Density-matrix conditions for a Möbius ladder with 5 rungs in the Hubbard model

The 10 sites have one orbital each, and the 15 bonds are 1–2–…–10, 1–6, 1–10, 2–7, 3–8, 4–9 and 5–10. The Hamiltonian is H = −t Σ hᵢⱼ + U Σ nᵢ↑nᵢ↓, where hᵢⱼ = Σσ (c†ᵢσ cⱼσ + h.c.) hops along a bond. Here t = 1 and U = 2, so energies are in units of t.

We bound E₀, the lowest energy of this finite lattice model with six electrons and any spin, by minimizing ⟨H⟩ under conditions that every two-electron density matrix obeys. The dual solutions are verified in interval arithmetic.

Bounds are rounded outwards (lower ones down, upper ones up). Gaps, gains and their percentages come from the printed numbers.

The one-electron levels are ±3, ±1.618 (twice) and ±0.618 (twice), so six free electrons close a shell below a gap of 1.000. The best determinant found gives E₀ ≤ −10.6721 and a Lanczos vector of spin 0 over 14,400 determinants gives E₀ ≤ −11.0523, a correlation energy of 0.3802.

Averaged over spin rotations and the 20 permutations of the sites that preserve H, the one- and two-electron density matrices have 177 distinct entries, which fix ⟨H⟩ and are tied by ⟨Σnᵢ⟩ = 6 and ⟨c†c(Σnᵢ − 6)⟩ = 0. Condition D asks for ⟨A†A⟩ ≥ 0 for every combination A of products cc, which gives blocks of 55 singlet and 45 triplet pairs. Alone, it lets all 15 electron pairs take the ground state of two electrons with the one-body terms divided by 5. That energy is at least −1.1306 for a singlet and −0.9237 for a triplet, so E₀ ≥ 15×(−1.1306) = −16.9590. This puts 5.65 electrons in one orbital.

Q does the same for c†c†, and G for c†c less a constant, with 100 charge and 100 spin operators. T1 and T2 ask for ⟨A†A + AA†⟩ ≥ 0 with A made of ccc or of c†cc, in which three-electron terms cancel; T2 has 1000 spin-½ and 450 spin-3/2 operators. Symmetry splits the blocks further.

conditions | largest block | seconds | E₀ ≥ | gap/correlation energy
DQ | 18 | 0.2 | −11.627 | 151%
DG | 26 | 0.5 | −11.1149 | 16%
DQG | 26 | 0.5 | −11.1037 | 14%
DQG + T1 | 83 | 2.1 | −11.0945 | 11%
DQG + T2 terms within a bond | 27 | 0.5 | −11.1037 | 14%
DQG + T2 terms on any two sites | 72 | 1 | −11.1013 | 13%
DQG + T1 + T2 | 252 | 33 | −11.0640 | 3.1%

The optima found violate the missing conditions by these lowest eigenvalues, for A with a unit vector of coefficients over distinct products of spin orbitals.

optimum | Q (singlet, triplet) | G (charge, spin) | T1 (spin ½, 3/2) | T2 (spin ½, 3/2)
D | −1.9, −1.9 | −1.0, −11 | −1.9, −1.9 | −11, −11
DQ | imposed | −0.085, −0.12 | −0.041, −0.025 | −0.16, −0.13
DG | −0.037, ≥ 0 | imposed | −0.037, −0.0022 | −0.042, −0.0080
DQG | imposed | imposed | −0.0054, −0.00082 | −0.0099, −0.0054
DQG + T1 | imposed | imposed | imposed | −0.0064, −0.0087

A most violated T2 operator at the DQG optimum has 1%, 46% and 53% of its weight on one, two and three sites. Of the 0.0397 that T1 and T2 gain together, T1 alone brings 23% and T2 within bonds 0%. Taking one block out of DQG lowers its unrounded bound by 0.170 for G's spin block, 0.148 for D's singlets, 0.015 for G's charge block, 0.011 for Q's singlets and 0.009 for D's triplets, and by under 0.001 for Q's triplets. Some of the uncertified optimal moments compare with the symmetry-averaged trial state's as follows.

moment | DQ | DQG | all five | trial state
⟨n₁↑n₁↓⟩ | 0.020 | 0.049 | 0.053 | 0.055
⟨h₁₂⟩ | 0.635 | 0.644 | 0.643 | 0.642
⟨h₁₆⟩ | 1.135 | 1.130 | 1.139 | 1.144
⟨S₁·S₂⟩ | −0.048 | −0.038 | −0.035 | −0.034
⟨S₁·S₆⟩ | −0.243 | −0.168 | −0.171 | −0.171
natural occupation 2 | 1.918 | 1.915 | 1.931 | 1.940
natural occupation 3 | 1.918 | 1.915 | 1.931 | 1.940
natural occupation 4 | 0.051 | 0.066 | 0.056 | 0.050
natural occupation 5 | 0.051 | 0.066 | 0.056 | 0.050

As U varies, the first three rungs give these lower bounds.

U | best determinant | trial spin | E₀ ≤ | DQ | DG | DQG | last gap/correlation energy
−4 | −16.548 | 0 | −18.148 | −61.806 | −18.472 | −18.469 | 20%
1 | −11.572 | 0 | −11.673 | −11.899 | −11.689 | −11.687 | 14%
2 | −10.6721 | 0 | −11.0523 | −11.627 | −11.1149 | −11.1037 | 14%
4 | −9.034 | 0 | −10.190 | −11.369 | −10.422 | −10.386 | 17%
8 | −7.430 | 0 | −9.292 | −11.177 | −9.867 | −9.805 | 28%
16 | −6.854 | 0 | −8.612 | −11.056 | −9.548 | −9.472 | 49%